Whole electrons as constraints: singlet GaH₂⁻ as the Ga–H1 bond stretches, (4e, 4o)

The model geometry, chosen for the singlet, is C2v, with these bond lengths in Å: each Ga–H 1.71. Angle: H1–Ga–H2 92°. From there Ga–H1 is set to r = 1.71, 3.4, 4.3 and 5.5 Å, the pieces moving rigidly. At each point H is the Coulomb Hamiltonian of 4 electrons in the 4 active orbitals of a ¹A′ CASSCF/cc-pVDZ solution, with 15 inner orbitals (11 a′, 4 a″) kept full. This finite model is defined by its integrals in double precision, and its lower bounds say nothing about the continuum.

The active orbitals are rotated to diagonalize their Löwdin population on one side of the bond, A (Ga and H2), assigned to A if that exceeds ½, and made natural within each side. At 5.5 Å, A has orbitals 1, 2 and 3 of these (Cs labels):
1 (a′): on Ga; Ga 4s 77%, Ga 4p 20%
2 (a′): Ga 4p
3 (a″): Ga 4pπ
4 (a′): H1 1s

E(r) is H's lowest singlet eigenvalue, in millihartree (mEh) from −1924.352 hartree, and the stretching energy is E(5.5 Å) − E(1.71 Å). Do the density-matrix lower bounds share out fractions of an electron, and what does it buy to forbid that?

Energy bounds are rounded outwards (lower ones down, upper ones up). The gaps and percentages that follow come from the printed numbers, and are rounded up where marked ≤.

⟨H⟩ is linear in the one- and two-electron density matrices (the moments), so its minimum under conditions that every state obeys is a lower bound, here certified in interval arithmetic. The minimizing moments are called the optimum. With annihilators a, occupations n = a†a and their total N, ⟨B†B⟩ ≥ 0 for any linear combination B of monomials aa (D), a†a† (Q) or a†a (G). For aaa (T1) or a†aa (T2), the three-electron terms cancel in ⟨B†B + BB†⟩ ≥ 0. The moments are spin-invariant, and obey the sum rules ⟨X(N − 4)⟩ = ⟨XS_z⟩ = 0 for X = 1 or a†a.

A count K, meaning a sum of occupations with integer coefficients, has integer eigenvalues, so ⟨(K − j)(K − j − 1)⟩ ≥ 0 for every whole j. This cut is linear in the moments. It says that if ⟨K⟩ has the fractional part f, then K's variance is at least f(1 − f), where G only asks for 0.

Full CI gives a numerically exact trial state Ψ, and a stretching energy of 93.86 mEh. Each lower bound below is followed by its gap to the trial energy, as a share of that. N_A counts the active electrons on A, and is listed by its mean and variance (rounded and uncertified).
r | E ≤ | N_A in Ψ | E ≥ by DQG | its N_A | E ≥ by DQG+T1+T2 | its N_A
1.71 Å | −0.357 | 2.960, 0.389 | −0.630 (0.29%) | 2.960, 0.388 | −0.358 (≤ 0.0011%) | 2.960, 0.389
3.4 Å | 56.185 | 2.627, 0.258 | 55.771 (0.44%) | 2.627, 0.258 | 56.184 (≤ 0.0011%) | 2.627, 0.258
4.3 Å | 77.117 | 2.611, 0.242 | 76.648 (0.50%) | 2.611, 0.242 | 77.116 (≤ 0.0011%) | 2.611, 0.242
5.5 Å | 93.503 | 2.840, 0.135 | 93.131 (0.40%) | 2.838, 0.136 | 93.502 (≤ 0.0011%) | 2.840, 0.135
At 5.5 Å neither optimum clearly breaks the cut for N_A, but other counts can still be too sharp.

At 5.5 Å, Ψ has the leading weights |2101⟩ 0.815, |2002⟩ 0.154, |0121⟩ 0.025, |0022⟩ 0.0049 (digits are occupations), and the mean occupations 1.94, 0.84, 0.06, 1.16. The DQG optimum has 1.94, 0.84, 0.06, 1.16. A search over coefficients 0 and ±1 now adds, one at a time, cuts that are violated by over 0.001 (n with no arrow counts both spins). Each line describes the optimum under the cuts above it, only the first few are shown, and a sum marked ≈ was taken before rounding. From DQG, each line's cut is the best of up to six tried.

From DQG, where E ≥ 93.131:
K = n₁↑ + n₄↑ − n₁↓ has the mean 0.5811 and the variance 0.2422, below 0.5811×0.4189 = 0.2434 (in Ψ, 0.5801 and 0.2438). Imposing ⟨K(K − 1)⟩ ≥ 0 gives E ≥ 93.147, with 4.3% of the gap closed.

The lower bounds after a few rounds of such cuts, with the share of each gap that the cut for N_A alone closes, and that all of them close (– if the search found none violated by over 0.001 at the start, or there was no gap):
r | DQG and cuts | N_A alone | all cuts | DQG+T1+T2 and cuts | N_A alone | all cuts
1.71 Å | −0.630 (0.29%) | – | – | −0.358 (≤ 0.0011%) | – | –
3.4 Å | 55.771 (0.44%) | – | – | 56.184 (≤ 0.0011%) | – | –
4.3 Å | 76.648 (0.50%) | – | – | 77.116 (≤ 0.0011%) | – | –
5.5 Å | 93.147 (0.38%) | – | 4.3% | 93.502 (≤ 0.0011%) | – | –

At 5.5 Å, DQG with cuts (0.6 s, the whole search included) is still looser than DQG+T1+T2 without (0.2 s). In this orbital space the stretching energy is at least 93.131 − (−0.357) = 93.488 mEh by DQG, and at least 93.502 − (−0.357) = 93.859 by DQG+T1+T2.